The order of the low levels of LiHeH₂⁵⁺ (line, R = 2.5 bohr)

Two electrons move in the continuum around fixed nuclei: Li, H(1), He and H(2) lie on a line in that order, with spacing R, where R = 2.5. In atomic units Ĥ = h₁ + h₂ + 1/r₁₂, with h = −∇²/2 − 3/r_Li − 1/r_H(1) − 2/r_He − 1/r_H(2). Energies omit the nuclear repulsion, 2·2/2.5 + 3/2.5 + 1/5 + 6/5 + 3/7.5 = 4.6. The point group is C∞v, of whose rotations about the z axis only multiples of 45° are used to sort the states. Levels are numbered 1¹Σ⁺, 2¹Σ⁺, … in each sector. How much of their order can be proved?

Bounds are rounded outwards (lower ones down, upper ones up). Gaps come from the printed numbers.

The states of h below −1.45 are counted by the eigenvalues above 1 of its Birman–Schwinger kernel. Expanding that in 1540 Sturmians, with a bound on the rest, shows that eigenvalue number 14 is at most 0.972, so there are only 13: 7×σ + 3×π. Gaussian orbitals |i⟩ approximate those, and 8×σ + 3×π more allow for correlation. Bounds on their residuals prove h ≥ Σ eᵢ|i⟩⟨i| − 1.45(1 − P), where P projects on all 27. These are the main ones used below, with their radius about the centre of charge, their mean inverse distance from each kind of centre (which shows where they sit) and their e:

orbital | √⟨r²⟩ | ⟨1/r_Li⟩ | ⟨1/r_H(1)⟩ | ⟨1/r_He⟩ | ⟨1/r_H(2)⟩ | e
1σ | 2.90 | 3.00 | 0.40 | 0.20 | 0.13 | −5.439
2σ | 2.27 | 0.20 | 0.41 | 1.98 | 0.40 | −3.408
3σ | 1.60 | 0.51 | 1.11 | 0.39 | 0.19 | −2.647
4σ | 2.8 | 0.51 | 0.56 | 0.45 | 0.38 | −2.029
5σ | 4.0 | 0.27 | 0.35 | 0.53 | 0.83 | −1.885
2π | 2.7 | 0.29 | 0.42 | 0.53 | 0.28 | −1.789

Without repulsion a configuration has its bare energy, the sum of its e. A state with an electron outside P is only known to lie above −5.439 − 1.45 = −6.889, a ceiling on every bound from these orbitals. Bazley's projection restores part of the repulsion: by Cauchy–Schwarz, 1/r₁₂ is at least the operator that is (Q r₁₂ Q)⁻¹ on a set Q of configurations and 0 elsewhere, so that replacement lowers every level. Here Q holds all 729 products, and the true Ĥ in the same space gives upper bounds (23 s). Each gap is relative to the level's distance below the one-electron ion at −5.435.

level | leading configuration (uncertified) | its bare energy | lower | upper | gap
1¹Σ⁺ | (1σ)² 96% | −5.439 − 5.439 = −10.878 | −9.317 | −9.139 | 4.8%
2¹Σ⁺ | 1σ 2σ over 99% | −5.439 − 3.408 = −8.847 | −8.645 | −8.638 | 0.22%
1³Σ⁺ | 1σ 2σ over 99% | −5.439 − 3.408 = −8.847 | −8.645 | −8.638 | 0.22%
2³Σ⁺ | 1σ 3σ 95% | −5.439 − 2.647 = −8.086 | −7.659 | −7.649 | 0.45%
3¹Σ⁺ | 1σ 3σ 92% | −5.439 − 2.647 = −8.086 | −7.645 | −7.631 | 0.64%
3³Σ⁺ | 1σ 5σ 59% | −5.439 − 1.885 = −7.324 | −7.220 | −7.214 | 0.34%
4¹Σ⁺ | 1σ 5σ 64% | −5.439 − 1.885 = −7.324 | −7.218 | −7.210 | 0.45%
1³Π | 1σ 2π 72% | −5.439 − 1.789 = −7.228 | −7.037 | −7.027 | 0.63%
1¹Π | 1σ 2π 76% | −5.439 − 1.789 = −7.228 | −7.034 | −7.024 | 0.63%
4³Σ⁺ | 1σ 4σ 49% | −5.439 − 2.029 = −7.468 | −6.948 | −6.918 | 2.0%

The same calculation puts every other level at −6.907 or above, so exactly 4·1 + 1·2 + 4·3 + 1·6 = 24 states lie lower, counting each level's spin and spatial degeneracy. The proved order is 1¹Σ⁺ < {2¹Σ⁺, 1³Σ⁺} < 2³Σ⁺ < 3¹Σ⁺ < {3³Σ⁺, 4¹Σ⁺} < {1³Π, 1¹Π} < 4³Σ⁺, with overlapping enclosures in braces.

Separate Temple–Lehmann bounds with correlated Gaussians narrow 1¹Σ⁺ to [−9.1541923, −9.1541315] and 1³Σ⁺ to [−8.6389395, −8.6389195].

Where one configuration makes up at least half of both a triplet and a singlet of the same symmetry, the best of these enclosures test Hund's rule. The means are those of the pure configuration in each spin:

configuration | levels | ⟨r₁₂⟩ | ⟨1/r₁₂⟩ | singlet − triplet | lower level
1σ 2σ | 1³Σ⁺, 2¹Σ⁺ | 5.00, 5.00 | 0.203, 0.204 | [−0.0060805, 0.0009395] | undecided
1σ 3σ | 2³Σ⁺, 3¹Σ⁺ | 2.50, 2.48 | 0.467, 0.508 | [0.004, 0.028] | triplet
1σ 5σ | 3³Σ⁺, 4¹Σ⁺ | 5.93, 5.92 | 0.244, 0.270 | [−0.004, 0.010] | undecided
1σ 2π | 1³Π, 1¹Π | 4.42, 4.41 | 0.276, 0.289 | [−0.007, 0.013] | undecided